Moment hierarchy for the spin-1/2 Heisenberg model on the triangle-decorated triangular lattice, J = (1, 1)

Spins 1/2 sit on the infinite triangular lattice with an extra site joined to both ends of every bond. Its 2D cell has four sites (A, B1 to B3), and A(1,0) is A shifted by (1,0) cells. Each cell's nine bonds form two symmetry classes:
class 1, J₁ = 1: A–A(1,0), A–A(0,1), A–A(1,−1) (original bonds, making a connected net)
class 2, J₂ = 1: A–B1, A–B1(1,−1), A–B2, A–B2(0,1), A–B3, A–B3(−1,0) (making a connected net)
H = Σ J Sᵢ·Sⱼ counts each bond once, with ħ = 1. Bound the ground-state energy per site, e.

Bounds and proved ranges are rounded outwards (lower ends down, upper ends up), and a tiny safety margin can shift even round values. Gaps and percentages come from the printed numbers.

Let c₁, c₂ be the means of ⟨S·S⟩ over each class. Then e = 0.75 c₁ + 1.5 c₂. Adding angular momenta shows c₁ + 2c₂ ≥ −3/4 on a triangle (A, B3, A(1,0)). Multiplying by 0.75 gives e ≥ −0.5625.

Any state bounds e from above. These repeat a unit along the given cell vectors, perhaps with commuting or disjoint gates on top, so that interval arithmetic can evaluate them on the infinite lattice.
optimized unit | repeated by | e ≤
twelve unentangled spins | (1,1) (1,−2) | −0.2812
twelve spins with 27 commuting gates exp(−iθSᶻSᶻ), one a bond, in local axes | (1,1) (1,−2) | −0.3580
one 16-site cluster | (2,−2) (1,1) | −0.3702
one 12-site cluster joined by two 4-site gates | (1,1) (1,−2) | −0.3913

The matrix ⟨P†Q⟩ over any list of operators is positive semidefinite in every state. A ground state averaged over symmetries keeps its energy, so entries can be equated under translations and 12 point operations, and many vanish or coincide by spin symmetries and time reversal. Optimizing over the remaining entries, or moments, is a semidefinite program, whose dual certificate is verified in interval arithmetic. Lists are centred on A and B1, with 1 included, and reach is the sum of an operator's sites' distances from the centre, in bonds. For example, with A, A(1,0), B1 as sites 0 to 2, the matrix's real part, summed over components, includes
P \ Q | S₀ | S₁ | S₂ | iS₀×S₁ | iS₀×S₂
S₀ | 3/4 | c₁ | c₂ | −c₁ | −c₂
S₁ | c₁ | 3/4 | ⟨S₁·S₂⟩ | c₁ | 0
S₂ | c₂ | ⟨S₁·S₂⟩ | 3/4 | 0 | c₂
iS₀×S₁ | −c₁ | c₁ | 0 | 3/8 − (1/2)c₁ | (1/2)⟨S₁·S₂⟩
iS₀×S₂ | −c₂ | 0 | c₂ | (1/2)⟨S₁·S₂⟩ | 3/8 − (1/2)c₂

rung | operators added (how many at each centre) | moments | e ≥ | relative gap to −0.3913 | uncertified c₁, c₂ | seconds
1 | Sᵢ to reach 1 (13+3) | 10 | −0.8438 | 116% | −0.37, −0.38 | <0.1
2 | Sᵢ to reach 2 (49+21) | 41 | −0.8438 | 116% | −0.37, −0.38 | <0.1
3 | Sᵢ·Sⱼ on bonds to reach 3 (72+23) | 129 | −0.5626 | 44% | −0.11, −0.32 | <0.1
4 | Sᵢ×Sⱼ on bonds to reach 3 (72+23) | 303 | −0.4740 | 21% | −0.05, −0.29 | 0.4
5 | rank-2 SᵢSⱼ on bonds to reach 3 (72+23) | 303 | −0.4740 | 21% | −0.05, −0.29 | 0.4
6 | products of spins two steps apart to reach 2 (270+54) | 1365 | −0.4362 | 11% | −0.07, −0.26 | 4
7 | Sᵢ to reach 3 (109+65); Sᵢ·Sⱼ on bonds to reach 6 (234+137); Sᵢ×Sⱼ on bonds to reach 4 (102+41); rank-2 SᵢSⱼ on bonds to reach 5 (186+101); three-spin products to reach 2 (264+4) | 4438 | −0.4285 | 9.5% | −0.06, −0.25 | 39
Rank 2 is the symmetric traceless part of the tensor product, and pairs two steps apart get all three products. Three-spin products live on connected triples, as Sᵢ(Sⱼ·Sₖ) and Sᵢ·(Sⱼ×Sₖ). The levels of a six-arm star require 6c₂ ≥ −2, but rungs 1 and 2 have −2.28 and −2.28. Rung 3 has −1.92.

Starting from rung 6's −0.4362, each group of operators is either dropped or extended by one shell, and the extensions' gains were used to choose rung 7:
operators | e ≥ if dropped | next reach (how many) | moments | e ≥ if extended
Sᵢ | −0.4370 | 3 (109+65) | 1416 | −0.4347
Sᵢ·Sⱼ on bonds | −0.4362 | 4 (102+41) | 1549 | −0.4362
Sᵢ×Sⱼ on bonds | −0.4370 | 4 (102+41) | 1729 | −0.4362
rank-2 SᵢSⱼ on bonds | −0.4362 | 4 (102+41) | 1913 | −0.4362
products of spins two steps apart | −0.4740 | not run | – | –
three-spin products | absent | 2 (264+4) | 1365 | −0.4294
Dropping products of spins two steps apart costs most, 0.0378 or 84% of that rung's gap. Of the extensions that were run, that of three-spin products gains most, 0.0068 or 15% of that rung's gap. Adding Sᵢ·Sⱼ on bonds gained 0.2812 at first, but none of that is lost by dropping them now.

Rung 7 raises the −0.5625 worked out above to −0.4285, with a separate certificate that isn't printed. So −0.4285 ≤ e ≤ −0.3913, which is 0.1101 to 0.1473 below the unentangled state's −0.2812. Minimizing and maximizing a mean under rung 6 and e ≤ −0.3913 bounds it too.
symmetry-averaged mean | rung 7, uncertified | best trial state | proved range
c₁ | −0.063 | 0.066 | −0.177 to 0.127
c₂ | −0.254 | −0.294 | −0.325 to −0.172
S·S on A–B1(1,0) (2 steps) | 0.073 | not run | −0.180 to 0.239
S·S on A–B1(−1,0) (2 steps) | 0.030 | not run | −0.195 to 0.169
S·S on A–B1(2,0) (3 steps) | −0.029 | not run | ≥ −0.277
S·S on A–B2(−1,−1) (3 steps) | −0.049 | not run | ≥ −0.327
S·S on A–B1(2,1) (4 steps) | −0.070 | not run | not run

At other values of J₂, rung 6 and a state with commuting gates, its repeating unit and angles chosen afresh for each row, give these bounds, beside the rung's uncertified means:
J₂ | e ≥ | e ≤ | relative gap | c₁ | c₂ | S·S on A–B1(1,0)
0.25 | −0.1974 | −0.1724 | 15% | −0.18 | −0.16 | 0.19
0.5 | −0.2662 | −0.2291 | 16% | −0.15 | −0.20 | 0.19
0.75 | −0.3463 | −0.2916 | 19% | −0.12 | −0.23 | 0.17
1.25 | −0.5391 | −0.4930 | 9.4% | 0.01 | −0.29 | −0.02
1.5 | −0.6508 | −0.6093 | 6.8% | 0.04 | −0.30 | −0.07
2 | −0.8840 | −0.8447 | 4.7% | 0.08 | −0.32 | −0.11